Building the Kantorovich potential of three electrons on 11 sites of a simple cubic lattice

A finite lattice model has three electrons, at most one per site. The sites are A (1,0,0), B (0,1,0), C (1,1,0), D (1,0,1), E (0,1,1), F (1,1,1), G (2,1,1), H (3,1,1), J (0,2,1), K (3,2,1), L (3,2,2). The Coulomb pair energy 120/r is rounded to w = 120, 85, 69, 60, 54, 49, 42, 40, 38, 36, 35, 32 at squared distances r² = 1, 2, 3, 4, 5, 6, 8, 9, 10, 11, 12, 14. The mean occupations are ρ = A 0.2, B 0.2, C 0.2, D 0.2, E 0.2, F 0.4, G 0.6, H 0.4, J 0.2, K 0.2, L 0.2. A plan is a mixture of configurations (lists of occupied sites) with these means, and V is the least mean repulsion of any plan. No quantum state with these occupations has less.

The pair energies are
   B   C   D   E   F   G   H   J   K   L
A 85 120 120  69  85  69  49  49  40  35
B    120  69 120  85  54  38  85  36  32
C         85  85 120  85  54  69  49  40
D             85 120  85  54  54  42  40
E                120  60  40 120  38  36
F                    120  60  85  54  49
G                        120  54  85  69
H                             38 120  85
J                                 40  38
K                                    120

Given any potential u on the sites, call a configuration's repulsion minus its sum of u its net energy. If c is the lowest of the 165 net energies, averaging gives V ≥ c + Σ u_i ρ_i. Start from u = 0. The lowest configuration is AJL, so V ≥ c = 49 + 35 + 38 = 122.

If every lowest configuration has at most k electrons in a set S, but ρ(S) > k, raising u on S by δ gains δ(ρ(S) − k), until a fuller configuration ties. Each step scans many sets for an S with a large gain. It lists the configurations that are lowest, then one that ties with them soonest and its present net energy.
1. S = FG has ρ = 1 but gets none from AJL. BGL has 1 there, at 155, so δ = 33. Now u = (0, 0, 0, 0, 0, 33, 33, 0, 0, 0, 0), c = 122, V ≥ 155.
2. S = CDFGH has ρ = 1.8 but gets at most 1 from AJL, BGL. DHJ has 2 there, at 146, so δ = 24. Now u = (0, 0, 24, 24, 0, 57, 57, 24, 0, 0, 0), c = 98, V ≥ 174.2.
3. S = ACDEFGK has ρ = 2 but gets 1 from BGL, DHJ. EGL has 2 there, at 165 − 57 = 108, so δ = 10. Now u = (10, 0, 34, 34, 10, 67, 67, 24, 0, 10, 0), c = 88, V ≥ 184.2.
4. S = CFGHK has ρ = 1.8 but gets 1 from BGL, DHJ, EGL. AFK has 2 there, at 179 − 10 − 67 − 10 = 92, so δ = 4. Now u = (10, 0, 38, 34, 10, 71, 71, 28, 0, 14, 0), c = 84, V ≥ 187.4.
5. S = DFG has ρ = 1.2 but gets 1 from AFK, BFH, BGL, DHJ, EGL, FHJ. DGJ has 2 there, at 193 − 34 − 71 = 88, so δ = 4. Now u = (10, 0, 38, 38, 10, 75, 75, 28, 0, 14, 0), c = 80, V ≥ 188.2.
6. S = GHK has ρ = 1.2 but gets 1 from AFK, BFH, BGL, DGJ, DHJ, EGL, FHJ. EGK has 2 there, at 183 − 10 − 75 − 14 = 84, so δ = 4. Now u = (10, 0, 38, 38, 10, 75, 79, 32, 0, 18, 0), c = 76, V ≥ 189.
7. S = ACGH has ρ = 1.4 but gets 1 from AFK, BFH, BGL, DGJ, DHJ, EGK, EGL, FHJ. AFH has 2 there, at 194 − 10 − 75 − 32 = 77, so δ = 1. Now u = (11, 0, 39, 38, 10, 75, 80, 33, 0, 18, 0), c = 75, V ≥ 189.4.

The lowest configurations can now be mixed into ρ, and such a plan attains the bound:
probability | configuration | repulsion | sum of u
0.2 | AFH | 85 + 49 + 60 = 194 | 119
0.2 | BFH | 85 + 38 + 60 = 183 | 108
0.2 | CGL | 85 + 40 + 69 = 194 | 119
0.2 | DGJ | 85 + 54 + 54 = 193 | 118
0.2 | EGK | 60 + 38 + 85 = 183 | 108
Hence V = 0.2·194 + 0.2·183 + 0.2·194 + 0.2·193 + 0.2·183 = 189.4, which is 117.64 below the mean field, Σ_{i<j} w_ij ρ_i ρ_j = 307.04. Relative to that 117.64, the gap was 57% initially, 13% after step 2, 1.7% after step 4 and 0.34% after step 6.

Other starting points would have given:
trial potential | u, rounded | lowest | V ≥ | gap
the Hartree potential Σ_{j≠i} w_ij ρ_j | 199, 191, 234, 220, 211, 240, 208, 192, 173, 194, 163 | CDK | 142.6 | 40%
the Fermi–Amaldi potential, 2/3 of Σ_{j≠i} w_ij ρ_j | 132, 127, 156, 146, 140, 160, 139, 128, 115, 129, 109 | BDK, CDK | 154.4 | 30%
the potential of ρ less the one unit of charge nearest the site (its own first) | 117, 109, 138, 131, 115, 168, 160, 120, 98, 105, 91 | BFH | 178 | 9.7%